Is there a complete gap above band 2 of a tetragonal lattice with space group P4/n?

An atom in the infinite continuum has H = −∇² + V with

V = −8 sin x sin y cos z − 2.5 [sin(2x + y) sin z + sin(x − 2y) sin z].

The coordinates are the phases bᵢ·r of the cell's reciprocal basis, so ∇² = ∂x² + ∂y² + 1.5∂z², with energies in units of ħ²b₁²/2m. Reciprocal vectors G = (h, j, l) have integer entries, and |G|² = h² + j² + 1.5l². Bound Δ = min E₃(k) − max E₂(k), over the whole Brillouin zone of the primitive cell.

Bounds are rounded outwards (lower ones down, upper ones up), and squared distances are rounded up. Percentages and bounds on Δ come from the printed numbers, unless marked “before rounding” or “by slope”.

Term by term V ≥ −(8×1 + 2.5×2) = −13, and subdividing the cell proves V ≥ v = −9.44. Treated as separate oscillators (uncertified), the wells give Δ ≈ 0.040.

well at (in units of π) | per primitive cell | V | curvatures κ | quanta √(2κ) | lowest level
(1/2, 1/2, 1.82) | 2 | −9.43 | 13.4, 13.4, 14.2 | 5.18, 5.18, 5.33 | −1.59
(1/2, 3/2, 1) | 2 | −8.00 | 8.00, 8.00, 12.0 | 4.00, 4.00, 4.90 | −1.55

Symmetry and time reversal leave 1/8 of the zone, a polyhedron with corners Γ = (0, 0, 0), Z = (0, 0, 1/2), M = (1/2, 1/2, 0), M′ = (1/2, −1/2, 0), A = (1/2, 1/2, 1/2) and A′ = (1/2, −1/2, 1/2), where |k|² ≤ 7/8. Plane waves up to a cutoff give upper bounds. On the rest H(k) ≥ d(G) = (|G| − |k|max)² − 9.44. If every d exceeds −2.3, subtracting Σ V|G⟩⟨G|V/(d + 2.3) over them (Schur) gives a lower matrix, whose levels below −2.3 are lower bounds at every k. Where a coarse search puts the edges, the two matrices give:

G² up to | waves | least d | E₂ at A | E₃ at Z
4 | 31 | (√5 − 0.935)² − 9.44 ≈ −7.7 | ≤ −1.071, no lower bound | ≤ −1.145, no lower bound
7 | 73 | (√8 − 0.935)² − 9.44 ≈ −5.9 | ≤ −2.010, no lower bound | ≤ −2.056, no lower bound
11.5 | 153 | (√13 − 0.935)² − 9.44 ≈ −2.31 | ≤ −2.478, no lower bound | ≤ −2.347, no lower bound
18.5 | 291 | (√19 − 0.935)² − 9.44 ≈ 2.3 | [−2.772, −2.660] | [−2.506, −2.431]
25 | 425 | (√26 − 0.935)² − 9.44 ≈ 7.9 | [−2.722, −2.701] | [−2.4590, −2.4491]

With 425 waves, the symmetry points and corners show that Δ ≤ −2.449 + 2.702 = 0.253:

k | levels for V = 0 | lower bands, roughly | E₂ | E₃
Γ | 0, 1 (×4) | −2.75 | [−2.702, −2.691] | [−2.432, −2.425]
X = (1/2, 0, 0) | 1/4 (×2), 5/4 (×4) | −2.71 | [−2.726, −2.713] | [−2.426, −2.417]
Z | 3/8 (×2), 11/8 (×8) | −2.72 | [−2.702, −2.687] | [−2.459, −2.449]
M | 1/2 (×4) | −2.71 | [−2.722, −2.706] | [−2.435, −2.424]
R = (1/2, 0, 1/2) | 5/8 (×4) | −2.70 | [−2.721, −2.703] | [−2.432, −2.420]
A | 7/8 (×8) | −2.70 | [−2.722, −2.701] | [−2.432, −2.418]

In between, use that H(k) − |k|² is affine in k. Cut the domain into eight cells and freeze the two lowest states of each centre. Their top Ritz value is at least E₂ and convex in k, so the corners prove E₂ ≤ −2.384:

corners (worst 6 cells) | top Ritz value there
Γ, (1/2, 0, 1/4), A, (1/2, 0, 1/2) | −2.384, −2.670, −2.485, −2.618
Γ, Z, (1/2, 0, 1/2), A′ | −2.399, −2.581, −2.598, −2.469
Γ, Z, A, (1/2, 0, 1/2) | −2.399, −2.581, −2.469, −2.598
Γ, (1/2, 0, 1/4), M′, A′ | −2.432, −2.622, −2.574, −2.466
Γ, M, A, (1/2, 0, 1/4) | −2.432, −2.574, −2.466, −2.621
Γ, M, M′, (1/2, 0, 1/4) | −2.532, −2.441, −2.441, −2.641

For E₃, cut the domain afresh, and in each cell add to the lower matrix a large multiple of the projector on the centre's two lowest states. That has rank two, so the least eigenvalue μ is still at most E₃. For any point c, μ − |k − c|² is concave in k, so its least value at the corners bounds the whole cell. With rounded entries this gives E₃ ≥ −2.664:

corners (worst 6 cells) | μ there | c | squared distance to c | least difference
Γ, Z, (1/2, 0, 1/2), A′ | −2.442, −2.462, −2.434, −2.434 | (0.24, −0.24, 0.26) | 0.217, 0.202, 0.212, 0.222 | −2.664
Γ, Z, A, (1/2, 0, 1/2) | −2.442, −2.462, −2.434, −2.434 | (0.24, 0.24, 0.26) | 0.217, 0.202, 0.222, 0.212 | −2.664
Γ, (1/2, 0, 1/4), (1/2, 0, 1/2), A′ | −2.441, −2.430, −2.435, −2.435 | (0.25, −0.25, 0.25) | 0.219, 0.125, 0.219, 0.219 | −2.660
Γ, (1/2, 0, 1/4), A, (1/2, 0, 1/2) | −2.441, −2.430, −2.435, −2.435 | (0.25, 0.25, 0.25) | 0.219, 0.125, 0.219, 0.219 | −2.660
Γ, (1/2, 0, 1/4), M′, A′ | −2.438, −2.430, −2.439, −2.436 | (0.25, −0.25, 0.25) | 0.219, 0.125, 0.219, 0.219 | −2.658
Γ, M, A, (1/2, 0, 1/4) | −2.438, −2.439, −2.436, −2.430 | (0.25, 0.25, 0.25) | 0.219, 0.219, 0.219, 0.125 | −2.658

Conversely, E₂ ≥ −2.702 at Γ and E₃ ≤ −2.4491 at Z, so Δ ≤ 0.2529. The slack is the distance to that, as a share of its size. Now bisect the worst cell repeatedly, each half keeping its parent's bound if that is better. Here the corner values and distances aren't rounded. For comparison, the last column uses only that √(E + 9.44) has slope at most 1 in k, with at least as many cells.

cells | max E₂ ≤ | min E₃ ≥ | Δ ≥ | slack | time | Δ ≥, by slope
3 + 3 | −2.202 | −2.785 | −0.583 | 331% | 0.5 s | −7.147
8 + 8 | −2.384 | −2.657 | −0.273 | 208% | 1.8 s | −5.505
40 + 40 | −2.598 | −2.519 | 0.079 | 69% | 9.2 s | −3.079
200 + 200 | −2.664 | −2.467 | 0.197 | 22% | 49 s | −1.584
800 + 200 | −2.683 | −2.467 | 0.216 | 15% | 74 s | −0.894

So 0.216 ≤ Δ ≤ 0.2529, and the gap is complete. Before rounding, the cutoff's uncertainty in the two levels behind the upper bound makes up 56% of this interval. The cells that could still hold the edges are too spread out to locate them.

The same proof at other depths gives:

V scaled by | max E₂ | min E₃ | Δ
0.25 | [0.648, 0.655] | [0.284, 0.286] | [−0.371, −0.362]
0.5 | [−0.242, −0.224] | [−0.362, −0.348] | [−0.138, −0.106]
0.75 | [−1.386, −1.364] | [−1.350, −1.346] | [0.014, 0.040]
1 | [−2.702, −2.683] | [−2.467, −2.4491] | [0.216, 0.2529]

The gap opens between 0.5 and 0.75 times this depth.